Blume–Capel model on the lattice of corner-sharing octahedra, with J₁, J₂, J₂′, h and D

The infinite lattice of corner-sharing octahedra consists of the integer points (x, y, z) with exactly one odd coordinate, with metric R² = x² + y² + z². Each site has a spin S = 0 or ±1, and H = Σ J SᵢSⱼ + Σ D Sᵢ² − Σ h Sᵢ, counting each pair once, with couplings labelled by symmetry class.

class | R² | example | pairs per site
1 | 2 | (1,0,0) to (0,1,0) | 4
2 | 4 | (0,1,0) to (2,1,0), ends share 2 class-1 neighbours | 2
2′ | 4 | (−1,0,0) to (1,0,0), ends share 4 class-1 neighbours | 1

Bound the ground-state energy per site, E₀, for (J₁, J₂, J₂′, h, D) = (6, 5, −4, 35, 6), (3, 3, 2, 35, 3), (3, 2, 1, 33, 6) and (5, 2, 2, 38, 1).

With spatial averages M = ⟨S⟩, Q = ⟨S²⟩ and C = ⟨SᵢSⱼ⟩, the energy per site is E = 4J₁C₁ + 2J₂C₂ + J₂′C₂′ − hM + DQ. An inequality that holds in every state of a small cluster can be averaged over all the cluster's symmetry images. That makes it a linear constraint on these moments in any configuration, periodic or not. Below, a, b, c, … are the values on a cluster's sites, in order, and brackets give the classes of their pairs. Each step adds a constraint that the last optimum violates, and minimizes E again. The steps were picked from a wider search, with the final certificate known.

For (6, 5, −4, 35, 6), E = −35M + 6Q + 24C₁ + 10C₂ − 4C₂′. Term by term, E ≥ −73 at the moments (M, Q, C₁, C₂, C₂′) = (1, 0, −1, −1, 1).
On the site a (1,0,0), the integer N = a has ⟨N⟩ = M and ⟨N²⟩ = Q, so N(N−1) ≥ 0 gives L₁ = −M + Q ≥ 0. It was −1 at the last optimum; now linear programming gives E ≥ −67 at (1, 1, −1, −1, 1).
On (1,0,0), (0,1,0) [in class 1], (a+b)(a+b−1) ≥ 0 gives L₂ = −M + Q + C₁ ≥ 0. It was −1; now E ≥ −43 at (1, 1, 0, −1, 1).
On (0,1,0), (2,1,0) [in class 2], (a+b)(a+b−1) ≥ 0 gives L₃ = −M + Q + C₂ ≥ 0. It was −1; now E ≥ −33 at (1, 1, 0, 0, 1).
On the sites of L₃, (a+b−1)(a+b−2) ≥ 0 gives L₄ = 1 − 3M + Q + C₂ ≥ 0. It was −1; now E ≥ −65/2 at (1/2, 1, −1/2, −1/2, 1).
On the sites of L₂, −a − b + ab ≥ −1 in all 3² states, so L₅ = 1 − 2M + C₁ ≥ 0. It was −1/2; now E ≥ −32 at (0, 1, −1, −1, 1).
On the square a (1,0,0), b (0,1,0), c (2,1,0), d (1,2,0) [ab, ac, bd, cd in class 1; ad, bc in 2], N = a+b+c+d has ⟨N⟩ = 4M and ⟨N²⟩ = 4Q + 8C₁ + 4C₂, so (N−1)(N−2) ≥ 0 gives L₆ = 1 − 6M + 2Q + 4C₁ + 2C₂ ≥ 0. It was −3; now E ≥ −17 at (0, 1, −1, 1/2, 1).
On the square a (1,0,0), b (0,1,0), c (2,1,0), d (1,2,0), add these lines, whose means follow the arrows:
  −(a + b + c + d) → −4M
  ab + ac + bd + cd → 4C₁
  ad + bc → 2C₂
Over 3⁴ states the least sum is −2, so L₇ = 1 − 2M + 2C₁ + C₂ ≥ 0. It was −1/2; now E ≥ −31/2 at (1/2, 1, 0, 0, 1).
The certificate is E + 31/2 = 4L₅ + (7/2)L₆ + 3L₇ + (1 − Q) + 4(1 − C₂′), in which no term is negative. From above, a search of periodic cells suggests S = −1 at (2,1,0), (2,3,0), (0,0,1), (1,2,2), (3,2,2), (0,0,3); otherwise S = +1, with periods (4,0,0), (0,4,0), (0,0,4) (24-site cell). Per cell SᵢSⱼ sums to 0 over 96, 0 over 48 and 24 over 24 pairs, which matches the optimum, so E₀ = −31/2.
Relative to the ordering energy (a uniformly random configuration’s energy minus this one’s), 4 + 31/2 = 39/2, the gap went 295%, 264%, 141%, 90%, 87%, 85%, 7.7%, 0, and dropping one constraint reopens it to 10% (L₅), 15% (L₆) or 7.7% (L₇). For general couplings the multipliers are 4J₁ − 4J₂ on L₅, (4J₂ + h − 8J₁)/2 on L₆, 8J₁ − 2J₂ − h on L₇, 4J₂ + h − 8J₁ − D on (1 − Q) and −J₂′ on (1 − C₂′). Varying h alone, the proof holds for 34 ≤ h ≤ 38.

For (3, 3, 2, 35, 3), E = −35M + 3Q + 12C₁ + 6C₂ + 2C₂′. With L₁ to L₇, E ≥ −149/8 at (5/8, 1, 1/4, −1/8, −1).
On the sites of L₃, −a − b + ab ≥ −1 in all 3² states, so L₈ = 1 − 2M + C₂ ≥ 0. It was −3/8; now E ≥ −35/2 at (5/8, 5/8, 1/4, 1/4, −1).
On the sites of L₆, N = a+b+c+d has ⟨N⟩ = 4M and ⟨N²⟩ = 4Q + 8C₁ + 4C₂, so (N−2)(N−3) ≥ 0 gives L₉ = 3 − 10M + 2Q + 4C₁ + 2C₂ ≥ 0. It was −1/2; now E ≥ −17 at (3/4, 3/4, 1/2, 1/2, −1).
On the regular octahedron a (0,0,−1), b (0,−1,0), c (−1,0,0), d (1,0,0), e (0,1,0), f (0,0,1) [ab, ac, ad, ae, bc, bd, bf, ce, cf, de, df, ef in 1; af, be, cd in 2′], N = a+b+c+d+e+f has ⟨N⟩ = 6M and ⟨N²⟩ = 6Q + 24C₁ + 6C₂′, so (N−3)(N−4) ≥ 0 gives L₁₀ = 2 − 7M + Q + 4C₁ + C₂′ ≥ 0. It was −3/2; now E ≥ −14 at (1, 1, 1, 1, 0).
On the sites of L₁₀, N = a+b+c+d+e+f has ⟨N⟩ = 6M and ⟨N²⟩ = 6Q + 24C₁ + 6C₂′, so (N−4)(N−5) ≥ 0 gives L₁₁ = 10 − 27M + 3Q + 12C₁ + 3C₂′ ≥ 0. It was −2; now E ≥ −83/6 at (2/3, 5/6, 1/3, 1/3, 1/2).
The certificate is E + 83/6 = 2L₅ + 5L₈ + (1/2)L₉ + L₁₀ + (1/3)L₁₁. Take S = −1 at (0,0,1), (2,0,3); S = 0 at (1,0,−2), (2,1,0), (1,2,2), (0,1,4); otherwise S = +1, with periods (4,0,0), (0,4,0), (2,2,4) (24-site cell). Per cell SᵢSⱼ sums to 32 over 96, 16 over 48 and 12 over 24 pairs, which matches the optimum, so E₀ = −83/6.
Relative to the ordering energy, 2 + 83/6 = 95/6, the gap went 30%, 23%, 20%, 1.1%, 0, and dropping one constraint reopens it to 1.1% (L₅), 11% (L₈), 1.1% (L₉), 2.1% (L₁₀) or 1.1% (L₁₁). As Q = 5/6 − 2L₅ − L₈ + (1/2)L₉ − (1/2)L₁₀ + (1/6)L₁₁, any configuration within ε of E₀ has 5/6 − ε ≤ Q ≤ 5/6 + ε.

For (3, 2, 1, 33, 6), E = −33M + 6Q + 12C₁ + 4C₂ + C₂′. With L₁ to L₁₁, E ≥ −139/12 at (3/4, 3/4, 1/2, 1/2, 2/3).
The certificate is E + 139/12 = (5/2)L₁ + 3L₅ + (3/2)L₈ + (5/4)L₉ + (1/3)L₁₁. Take S = 0 at (0,0,−1), (2,1,0), (0,3,0), (0,0,1), (1,2,2), (3,2,2); otherwise S = +1, with periods (4,0,0), (2,4,0), (2,0,4) (24-site cell). Per cell SᵢSⱼ sums to 48 over 96, 24 over 48 and 16 over 24 pairs, which matches the optimum, so E₀ = −139/12.
Relative to the ordering energy, 4 + 139/12 = 187/12, dropping one constraint reopens the gap to 2.4% (L₁), 1.6% (L₅), 3.5% (L₉) or 1.1% (L₁₁). Dropping just L₈ costs nothing. The simpler choice of S = 0 where 2x + z ≡ 0 mod 4; otherwise S = +1 (6-site cell) has moments (2/3, 2/3, 1/3, 1/2, 2/3), so the certificate's nonzero term is L₈ = 1/6, and it lies (3/2)·(1/6) = 1/4 above the lower bound.

For (5, 2, 2, 38, 1), E = −38M + Q + 20C₁ + 4C₂ + 2C₂′. With L₁ to L₁₁, E ≥ −17 at (1/2, 1, 0, 0, 1/2).
On the regular octahedron a (0,0,−1), b (0,−1,0), c (−1,0,0), d (1,0,0), e (0,1,0), f (0,0,1), add:
  −3(a + b + c + d + e + f) → −18M
  ab + ac + ad + ae + bc + bd + bf + ce + cf + de + df + ef → 12C₁
  af + be + cd → 3C₂′
Over 3⁶ states the least sum is −7, so L₁₂ = 7 − 18M + 12C₁ + 3C₂′ ≥ 0. It was −1/2; now E ≥ −50/3 at (1/2, 1, 0, 0, 2/3).
The certificate is E + 50/3 = 8L₅ + L₆ + 2L₈ + (2/3)L₁₂ + (1 − Q). Take S = −1 at (0,0,−1), (2,1,0), (0,3,0), (0,0,1), (1,2,2), (3,2,2); otherwise S = +1, with periods (4,0,0), (2,4,0), (2,0,4) (24-site cell). Per cell SᵢSⱼ sums to 0 over 96, 0 over 48 and 16 over 24 pairs, which matches the optimum, so E₀ = −50/3.
Relative to the ordering energy, 2/3 + 50/3 = 52/3, the gap went 1.9%, 0, and dropping one constraint reopens it to 1.9% (L₅) or 1.9% (L₁₂). Dropping just L₆ or L₈ costs nothing. For general couplings the multipliers are (2h − 4J₁ − 8J₂ − 8J₂′)/3 on L₅, (8J₁ + 4J₂ − 2J₂′ − h)/6 on L₆, (2J₂ + 2J₂′ + h − 8J₁)/3 on L₈, J₂′/3 on L₁₂ and (8J₁ + 4J₂ − 2J₂′ − h − 3D)/3 on (1 − Q). Varying h alone, the proof holds for 32 ≤ h ≤ 41.

The searches whose results were kept took 0.4 s.